Two strictly correlated electrons in a dome-shaped cloud with a dome-shaped core

In continuous three-dimensional space, two electrons have a density ρ that is the sum of a part ∝ √(1 − r²/4) for r < 2, holding 1, and a part ∝ (1 − r²/100)³ for r < 10, holding 1. Pairs at distance d repel with w = 1/d. V is the least mean repulsion of any plan, a joint distribution of the two positions with density ρ.

Bounds on the repulsion are rounded outwards (lower ones down, upper ones up). Gaps come from the printed numbers.

The distance is at most r₁ + r₂, with equality on opposite sides of the centre. Its mean is therefore at most ∫rρ ≈ 1·1.358 + 1·(315/64) ≈ 6.280, and as w is falling and convex, V ≥ w(∫rρ) ≥ 0.159. Placing the second electron at −r₁ gives V ≤ ∫ρ/(4r) ≤ 0.274. Convexity also makes it best to match small radii with large ones, since swapping partners brings two distances closer together whenever one pair has both larger radii. With N(r) the mean number within r, the optimal plan has N(r₁) = t and N(r₂) = 2 − t, for t uniform in (0, 1). The two radii meet at r = 1.91.

To bound its energy, cut t into K equal slices. Since w is convex, a pair's mean repulsion in a slice is at least w at its mean distance (Jensen), and at most the chord of w there, drawn across all distances that the positions' ranges allow (w at the least, if they are unbounded). For K = 5, with the chords from unrounded radii:
t | inner radius | outer radius | mean distance | repulsion ≥ | ≤
0 to 0.2 | 0 to 0.997 | 6.50 to 10.0 | 0.740 + 7.36 | 0.1234 | 0.1315
0.2 to 0.4 | 0.997 to 1.28 | 5.42 to 6.50 | 1.15 + 5.94 | 0.1410 | 0.1424
0.4 to 0.6 | 1.28 to 1.50 | 4.45 to 5.42 | 1.39 + 4.94 | 0.1579 | 0.1594
0.6 to 0.8 | 1.50 to 1.70 | 3.35 to 4.45 | 1.60 + 3.92 | 0.1811 | 0.1838
0.8 to 1 | 1.70 to 1.91 | 1.91 to 3.35 | 1.798 + 2.560 | 0.2294 | 0.2377

Averaging over the slices, with the last upper bound standing for V in gap/V:
K | V ≥ | V ≤ | gap/V | time
1 | 0.159 | 0.332 | 103% | <0.01 s
2 | 0.1642 | 0.1895 | 15% | <0.01 s
5 | 0.16656 | 0.17096 | 2.6% | 0.01 s
20 | 0.16721 | 0.16756 | 0.21% | 0.04 s
100 | 0.1672556 | 0.1672737 | 0.011% | 0.1 s
500 | 0.16725750 | 0.16725861 | 0.00066% | 0.7 s

The dual certificate is the Kantorovich potential u, with u′(r) = w′(r + f), where f is the partner's radius, and u(∞) = 0. Then u(r₁) + u(r₂) − w(d) is greatest on the plan, where it equals 0.347, so V = ∫ρu − 0.347. Uncertified values:
r | N(r) | f | w(r + f) | u(r) | u(f)
0.36 | 0.010 | 8.60 | 0.112 | 0.343 | 0.116
0.62 | 0.051 | 7.76 | 0.119 | 0.340 | 0.127
0.9 | 0.150 | 6.84 | 0.129 | 0.336 | 0.141
1.2 | 0.335 | 5.75 | 0.144 | 0.330 | 0.161
1.3 | 0.416 | 5.35 | 0.150 | 0.328 | 0.170
1.5 | 0.601 | 4.45 | 0.168 | 0.323 | 0.193
1.6 | 0.702 | 3.93 | 0.181 | 0.320 | 0.209
1.8 | 0.904 | 2.55 | 0.230 | 0.312 | 0.266
2 | 1.049 | 1.85 | 0.260 | 0.299 | 0.309
3.9 | 1.294 | 1.60 | 0.182 | 0.209 | 0.320
5.4 | 1.595 | 1.287 | 0.150 | 0.169 | 0.328
6.8 | 1.845 | 0.911 | 0.130 | 0.142 | 0.335